Weighted clusters for the spin-1/2 Heisenberg model on a modulated dice lattice, J = (1, 0.4)

Spins 1/2 sit on an infinite dice lattice with a periodic pattern of couplings. Its 2D cell has three sites (A, B1, B2), and B1(0,−1) is B1 shifted by (0,−1) cells. Each cell's six bonds form two symmetry classes:
class 1, J₁ = 1: A–B1, A–B2 (making three-site paths)
class 2, J₂ = 0.4: A–B1(0,−1), A–B1(1,−1), A–B2(0,1), A–B2(−1,1) (making one-dimensional strands)
H = Σ J Sᵢ·Sⱼ counts each bond once, with ħ = 1. Bound the ground-state energy per site, e.

Bounds are rounded outwards (lower ones down, upper ones up). Unless stated otherwise, gaps and percentages come from the printed numbers.

Let c₁, c₂ be the means of ⟨S·S⟩ over each class. Then e = (2/3)c₁ + (8/15)c₂. Adding angular momenta shows 2c₁ + c₂ ≥ −5/4 on a three-arm star (A, B1, B2, B1(0,−1)) and 2c₁ + 2c₂ ≥ −3/2 on a four-arm star (A, B1, B2, B1(0,−1), B2(0,1)). Multiplying by 2/15 and 0.2 and summing gives e ≥ −0.4667.

Any state bounds e from above. These repeat a unit along the given cell vectors, perhaps with commuting or disjoint gates on top, so that interval arithmetic can evaluate them on the infinite lattice.
optimized unit | repeated by | e ≤
three unentangled spins | (1,0) (0,1) | −0.3 + 10⁻⁶
three spins with 6 commuting gates exp(−iθSᶻSᶻ), one a bond, in local axes | (1,0) (0,1) | −0.4005
one 12-site cluster | (2,−2) (1,1) | −0.4002
one 12-site cluster joined by three 4-site gates | (2,0) (0,2) | −0.4099

For Anderson's cluster bound, spread one cell's total couplings, 2 for c₁ and 1.6 for c₂, over the matching terms in a cluster, to make an operator W. Averaged over its symmetry copies, ⟨W⟩ = 3e in the ground state, so e ≥ λ/3 for its lowest eigenvalue λ. The weights can be tuned, and other terms added with weights that cancel over equivalent places, since neither changes that average. These are six of 50 clusters tried with tuned weights, each the best trade-off of bound and simplicity in its size range, except III, picked as a weaker contrast:
I, A with four of its six neighbours: A, B1, B1(0,−1), B1(1,−1), B2
II, A with its six neighbours: A, B1, B2, B1(0,−1), B2(0,1), B1(1,−1), B2(−1,1)
III, a class-2 square with six of its ten neighbours: A, B1(0,−1), A(−1,0), B2(−1,1), A(0,−1), A(−1,1), B1, B2, B1(−1,0), B2(−1,0)
IV, A with its six neighbours and four further sites: A, B1, B2, B1(0,−1), B2(0,1), B1(1,−1), B2(−1,1), A(0,1), A(0,−1), A(1,−1), A(−1,1)
V, a class-1 bond with its seven neighbours and four further sites: A, B1, B2, B2(0,1), B2(−1,1), A(0,1), A(−1,1), B1(0,−1), B1(1,−1), A(0,−1), A(1,−1), B1(0,1), B1(−1,1)
VI, A with its six neighbours and eight further sites: A, B1, B2, B1(0,−1), B2(0,1), B1(1,−1), B2(−1,1), A(0,1), A(0,−1), A(1,−1), A(−1,1), B1(0,1), B2(0,−1), B1(−1,1), B2(1,−1)

The table has certified lower bounds on e, with the number of free weights in brackets. The gap is from a row's best bound to the best trial state's energy, relative to that energy's magnitude, 0.4099.
cluster | sites | bonds by class | equal weights | tuned weights | added pair terms | added four-site terms | gap | seconds
I | 5 | 2+2 | −0.4524 | −0.4524 (1) | none free | none free | 10% | <0.1
II | 7 | 2+4 | −0.4263 | none free | none free | none free | 4.0% | <0.1
III | 10 | 6+8 | −0.4667 | −0.4457 (2) | none free | none free | 8.7% | 0.3
IV | 11 | 6+8 | −0.5115 | −0.4230 (2) | none free | none free | 3.2% | 0.2
V | 13 | 8+8 | −0.4682 | −0.4220 (7) | −0.4167 (21) | not run | 1.7% | 4
VI | 15 | 10+8 | −0.4478 | −0.4209 (3) | −0.4160 (8) | not run | 1.5% | 10
On VI, tuned weights close 71% of the gap from −0.4478 and added pair terms 13%. The 7 sites of II beat the 10 of III by 0.0194.

Number the sites of V from 1 to 13. Each row's terms share its weight evenly.
for | terms | equal weight | mean in a ground state of that W | tuned weight
c₁ | 1–2 | 0.25 | −0.342 | 0.88
c₁ | 1–3 | 0.25 | −0.353 | 0.85
c₁ | 4–6, 5–7 | 0.5 | −0.426 | 0.14
c₁ | 6–12, 7–13 | 0.5 | −0.483 | 0.07
c₁ | 8–10, 9–11 | 0.5 | −0.596 | 0.06
c₂ | 1–4, 1–5 | 0.4 | −0.285 | 0.82
c₂ | 1–8, 1–9 | 0.4 | −0.265 | 0.8
c₂ | 2–6, 2–7 | 0.4 | −0.297 | 0.04
c₂ | 3–10, 3–11 | 0.4 | −0.348 | −0.06
Equal weights let c₁ be −0.596 on 8–10 but −0.342 on the equivalent 1–2. Tuning gives these two terms the weights 0.030 and 0.88, and both means become −0.430 in a mixture of the tuned W's lowest states. For total Sᶻ = 1/2, 3/2, 5/2, 7/2, 9/2, W's lowest levels are −1.2659, −1.2659, −1.2628, −1.2576, −1.1860, and no other sector goes below the least of them. With these rounded weights, interval Cholesky factorization proves W ≥ −1.2660, so e ≥ −0.4220.

That optimum still tells apart operators that the lattice makes equivalent. Added terms equalize the sets (a) and (b) in turn, each the best of up to four tried, using three of the 14 further free weights.
set | added terms | mean just before its turn | weight
(a) | S·S on 1–12, 1–13 | −0.155 | 0.291
(a) | S·S on 2–10, 2–11 | −0.271 | −0.14
(a) | S·S on 3–6, 3–7 | −0.247 | −0.151
(b) | S·S on 2–3 | 0.243 | −0.156
(b) | S·S on 4–12, 5–13 | 0.248 | 0.156
The nine earlier weights are now 0.891, 0.893, 0.092, 0.039, 0.085, 0.765, 0.777, 0.029, 0.029. With this rounding, W ≥ −1.2516, so e ≥ −0.4172, a gain of 0.0048. With unrounded weights, the two steps bring 95% and 5% of the gain. The table's −0.4167 comes from a separate certificate, with all 21 free weights tuned to seven decimals.

The best lower bound is the table's entry for VI with added pair terms, whose certificate isn't printed. So −0.4160 ≤ e ≤ −0.4099, which is 0.1099 to 0.1160 below the unentangled state's −0.3. Quantum Monte Carlo on 972 sites at temperature 1/40 gives an uncertified −0.4112 ± 0.0001, 79% of the way from the lower bound to the upper.
uncertified mean | optimum of cluster VI | best trial state | difference × coefficient in e
c₁ | −0.4299 | −0.4367 | −0.0045
c₂ | −0.2425 | −0.2227 | 0.0106
The last column adds up to 0.0061, which is cluster VI's gap.

Retuning cluster V, without added terms, at other values of J₂ gives these bounds, beside its uncertified means:
J₂ | e ≥ | c₁ | c₂
−0.2 | −0.3674 | −0.49 | 0.15
0 | −0.3334 | −0.50 | 0.00
0.2 | −0.3642 | −0.48 | −0.17
0.6 | −0.4960 | −0.39 | −0.30
0.8 | −0.5787 | −0.35 | −0.32
1.2 | −0.7568 | −0.31 | −0.34
Used as a trial state at another J₂, the original ground state has energy e + ((4/3)c₂)(J₂ − 0.4), which can't be below that row's bound. Since e ≤ −0.4099, J₂ = 0.8 gives c₂ ≥ (−0.5787 + 0.4099)/(8/15) ≥ −0.317 and J₂ = 0.2 gives c₂ ≤ (−0.3642 + 0.4099)/(−4/15) ≤ −0.171.